Relaxation rate of a facilitated spin chain with a softened constraint

In equilibrium the sites of an infinite chain independently hold 0 or 1, with probabilities 1/3 and 2/3. Site i is redrawn at rate 1 if at least one of the sets {i − 1, i + 2}, {i + 1, i + 2}, {i + 2, i + 3} and {i − 1, i + 1, i + 3} holds only 1's, and at rate 1/20 otherwise. Bound the generator's gap Δ.

All bounds are rounded outwards (lower ones down, upper ones up). The percentage width comes from the printed bounds, as does the percentage after “at least”, which is rounded down.

Minus the generator is H = Σhᵢ, where hᵢ = g(1 − average over site i), and the rate g depends on the context, which is written with a dot for that site. Comparison with independent sites gives Δ ≥ 1/20.

On 2 free sites (in parentheses) between fixed ones, the slowest blocks of H are
0(00,01,10,11)000 (and 3 more with this spectrum): [[4,−2,−2,0], [−1,3,0,−2], [−1,0,3,−2], [0,−1,−1,2]]/60, eigenvalues 0, 1/20 (×2), 1/10
0(00,01,10,11)010 (and 1 more with this spectrum): [[4,−2,−2,0], [−1,3,0,−2], [−1,0,41,−40], [0,−1,−20,21]]/60, characteristic polynomial x(20x − 1)(1200x² − 1320x + 101), eigenvalues 0, 1/20, (33 − √786)/60, (33 + √786)/60
0(00,01,10,11)011 (and 1 more with this spectrum): [[42,−40,−2,0], [−20,22,0,−2], [−1,0,41,−40], [0,−1,−20,21]]/60, eigenvalues 0, 1/20, 1, 21/20
0(00,01,10,11)101 (and 1 more with this spectrum): [[4,−2,−2,0], [−1,41,0,−40], [−1,0,41,−40], [0,−20,−20,40]]/60, characteristic polynomial x(60x − 41)(60x² − 85x + 6), eigenvalues 0, 0.0745, 41/60, 1.34

On 3 free sites, the slowest blocks of H are
0(000,001,010,011,100,101,110,111)000 (and 1 more with this spectrum): [[6,−2,−2,0,−2,0,0,0], [−1,5,0,−2,0,−2,0,0], [−1,0,5,−2,0,0,−2,0], [0,−1,−1,42,0,0,0,−40], [−1,0,0,0,5,−2,−2,0], [0,−1,0,0,−1,4,0,−2], [0,0,−1,0,−1,0,4,−2], [0,0,0,−20,0,−1,−1,22]]/60, characteristic polynomial x(20x − 1)²(10x − 1)²(9000x³ − 11250x² + 2100x − 97), eigenvalues 0, 1/20 (×2), 0.0733, 1/10 (×2), 0.142, …
0(000,001,010,011,100,101,110,111)100: [[6,−2,−2,0,−2,0,0,0], [−1,81,0,−40,0,−40,0,0], [−1,0,5,−2,0,0,−2,0], [0,−20,−1,61,0,0,0,−40], [−1,0,0,0,43,−2,−40,0], [0,−20,0,0,−1,61,0,−40], [0,0,−1,0,−20,0,23,−2], [0,0,0,−20,0,−20,−1,41]]/60, eigenvalues 0, 1/20, (33 − √786)/60, 0.116, 1.01, …

Upper bounds. A test function Σₓe^(ikx)uₓ gives Δ ≤ f/S, its Dirichlet form over its variance, per site. Below, [w] is 1 where the string w occurs and 0 elsewhere. For u = [0000] at k = 0, f sums probability × rate × |change|² over one direction of each move that contributes: 000(1→0)000 2/2187 × 1/60 × 16; 000(1→0)001 4/2187 × 1/60 × 9; 000(1→0)010 4/2187 × 1/60 × 4; 000(1→0)011 8/2187 × 1/3 × 4; 000(1→0)10 4/729 × 1/60 × 1; 000(1→0)11 8/729 × 1/3 × 1; 100(1→0)000 4/2187 × 1/60 × 9; 100(1→0)001 8/2187 × 1/60 × 4; 100(1→0)010 8/2187 × 1/60 × 1; 100(1→0)011 16/2187 × 1/3 × 1; 10(1→0)000 4/729 × 1/60 × 4; 10(1→0)001 8/729 × 1/60 × 1; 1(1→0)000 4/243 × 1/60 × 1. S is the Fourier sum of the covariances at all distances, and both come from unrounded values. The best few distinct bounds from each length of string, with k the best multiple of π/2 or π/3 for each u:
u | mean | covariance at distance 0, 1, … | k | S | f | Δ ≤
[0] | 1/3 | 2/9 | 0 | 2/9 | 407/2430 | 407/540
[00] | 1/9 | 8/81, 2/81 | 0 | 4/27 | 416/3645 | 104/135
[01] | 2/9 | 14/81, −4/81 | π | 22/81 | 571/2430 | 571/660
[000] | 1/27 | 26/729, 8/729, 2/729 | 0 | 46/729 | 269/7290 | 269/460
[100] | 2/27 | 50/729, −4/729, −4/729 | π/2 | 58/729 | 0.0658 | 0.828
[0000] | 1/81 | 80/6561, 26/6561, 8/6561, 2/6561 | 0 | 152/6561 | 86/6561 | 43/76
[00000] | 1/243 | 242/59049, 80/59049, 26/59049, 8/59049, … | 0 | 158/19683 | 0.00464 | 0.579
[000000] | 1/729 | 0.00137, 0.000455, 80/531441, 26/531441, … | 0 | 0.002717 | 0.001639 | 0.604
Optimizing u on 2, 3, 7, 9 sites (2, 4, 64, 256 parameters, 0.5 s) gives Δ ≤ 0.695, 0.494, 0.301, 0.289 at k = 0.

Lower bounds. Let εₘ be the least nonzero level of m consecutive terms with the worst fixed boundary. Terms more than 3 apart commute, so their products are ≥ 0, and ‖h‖ ≤ 1. Squaring the block and adding its translates, as Knabe did, then gives Δ ≥ (mεₘ − 3²)/(m − 3), which no length below makes positive. More flexibly, a semidefinite program makes Σᵢⱼhᵢhⱼ/(m − |i − j|) − γΣhᵢ/m + Y⊗1 − 1⊗Y ≥ 0 on the block, where Y acts on the excited states of m − 1 terms, within each class of strings that they connect. Over all translates Y cancels and only distant products are missing, so H² ≥ γH and Δ ≥ γ.
m | largest matrix | εₘ ≥ | that boundary | unknowns in Y | γ | seconds
4 | 16 | 1/20 | 0…000 | 448 | 0.113 | 0.1
5 | 32 | 1/20 | 0…000 | 1920 | 0.164 | 3
6 | 64 | 1/20 | 0…000 | 7936 | 0.196 | 99
7 | 128 | 0.049999 | 0…000 | – | not run | 0.1
8 | 256 | 0.049999 | 0…000 | – | not run | 0.6

What mattered at m = 5. Each version of that inequality is limited by a worst block state (uncertified), whose products at distance 0, 1, … add up to about the best γ, in units of its energy. With Y = 0 it has 40, 18, 15, 21, 6% of its energy on successive terms (averaged over degenerate states), whereas Y forces equal shares.
version | % of its energy in the leading contexts | products by distance | γ
Y = 0 | 0·011: 25, 0·111: 22, 1·111: 19, 1·011: 8, the rest: 26 | 0.845, 0.130, −0.599, −0.543, 0.026 | none
no products beyond distance 3 | 0·000: 16, 0·100: 13, 1·000: 13, 0·010: 12, the rest: 46 | 0.163, 0.017, −0.042, −0.016 | 0.121
full | 0·000: 21, 1·000: 16, 0·001: 14, 0·100: 13, the rest: 36 | 0.119, 0.018, −0.014, 0.005, 0.037 | 0.164

So 0.196 ≤ Δ ≤ 0.289, a width of 32% of the upper bound. The level ε₈ ≤ 0.050001, with ≈0, ≈0, ≈0, ≈0, ≈0, ≈0, 40, 60% of its energy on successive terms (averaged over its degenerate states), lies at least 74% below Δ: the ends put it inside the bulk gap.